Young-diagram inequalities for an SU(3) strip with four sites and two squares per cell

For each n ∈ ℤ, the sites aₙ, bₙ, cₙ and dₙ have three states (colours), P swaps two sites, and

H = Σₙ [4 [P(aₙ, bₙ) + P(bₙ, dₙ)] + P(aₙ, cₙ) + P(cₙ, dₙ) + P(bₙ, aₙ₊₁) + P(dₙ, bₙ₊₁)].

Bound the ground-state energy per cell, e, in exact rationals.

Bounds and percentage ranges are rounded outwards (lower ends down, upper ends up), but values after ≈ are rounded to the nearest. The gap and percentages come from the printed bounds.

Averaged over n, let x = ⟨P(aₙ, bₙ) + P(bₙ, dₙ)⟩/2, y = ⟨P(aₙ, cₙ) + P(cₙ, dₙ)⟩/2 and z = ⟨P(bₙ, aₙ₊₁) + P(dₙ, bₙ₊₁)⟩/2, so that e = 8x + 2y + 2z. A block here is two groups of sites, with one coupling inside each and one between them. The sum P(A) of all swaps in a group equals Σ(column − row) over the boxes of its Young diagram, which has at most three rows and is written by row lengths. The swaps across are P(A; B) = P(A ∪ B) − P(A) − P(B), and α⊗β → γ gives the diagrams of A, B and A ∪ B. A block's lowest level, averaged over its images under the lattice's symmetries, is a linear inequality on the means, and a linear program combines these.

Single bonds give x ≥ −1, y ≥ −1 and z ≥ −1, so e ≥ −8 − 2 − 2 = −12. Such blocks of three gain nothing in x, y and z alone.

Blocks of four sites:
- P(a₁, d₁; b₁, c₁) is least for [11]⊗[2] → [211], at −2 + 1 − 1 = −2, tied with [2]⊗[11] → [211] and [2]⊗[2] → [22], so x + y ≥ −1 (the last optimum had −2).
- P(b₁, b₂; d₁, a₂) is least for [11]⊗[2] → [211], at −2 + 1 − 1 = −2, tied with [2]⊗[11] → [211] and [2]⊗[2] → [22], so x + z ≥ −1 (was −2).
Then e = 4x + 2(x + y) + 2(x + z) ≥ −4 − 2 − 2 = −8. An optimal point is x = −1, y = 0, z = 0. Such blocks of five or six gain nothing in x, y and z alone.

All two-group blocks of up to six among seven consecutive sites (ordered a₁, b₁, c₁, d₁, a₂, …), with 16 unknowns, stay at −8.

From above, take products of antisymmetrized blocks. A swap is −1 inside one, and between blocks its mean is the chance of equal colours. Periods of 1, 2 and 3 cells were searched.
- Single sites, repeated every cell: give colour 1 to a₁, d₁ and colour 2 to b₁, c₁. Then x = 0, y = 0 and z = 0, so e ≤ 0.
- Pairs, repeated every two cells: antisymmetrize a₁b₁ in colours {1, 2}, c₁d₁ in colours {1, 3}, a₂b₂ in colours {2, 3} and c₂d₂ in colours {1, 3}. Then x = (−2×1 + 2×1/4)/4 = −3/8, y = (−2×1 + 2×1/4)/4 = −3/8 and z = 1/4, so e ≤ −13/4 = −3.25.
- Up to three sites, repeated every cell: antisymmetrize a₁b₁d₁ in a singlet; give colour 1 to c₁. Then x = −1, y = 1/3 and z = 1/3, so e ≤ −20/3 ≈ −6.6667.

Numerically, weighted clusters of 9 sites certify e ≥ −6.965 (0.5 s for the best cluster tried), and a matrix-product state of bond dimension 32 certifies e ≤ −6.888 (2 s). The gap between the rational bounds −8 and −20/3 is 1.33, about 12% of the best upper bound's depth below the infinite-temperature energy of 4. By the numerical bounds, the rational lower bound's own error is 77 to 84% of that gap.

The matrix-product state has x = −0.968, y = 0.227 and z = 0.201 (uncertified). Its excess over −8 is the sum of each inequality's slack times its multiplier:

inequality | slack | multiplier | product
x ≥ −1 | 0.032 | 4 | 0.128
x + y ≥ −1 | 0.259 | 2 | 0.518
x + z ≥ −1 | 0.233 | 2 | 0.466

These products, from the rounded means, add up to 1.112.

With coupling J on the y and z bonds, e = 8x + 2Jy + 2Jz. The inequalities above give:

J | optimal x, y, z | e ≥
0 to 2 | −1, 0, 0 | −8
2 to 16 | 0, −1, −1 | −4J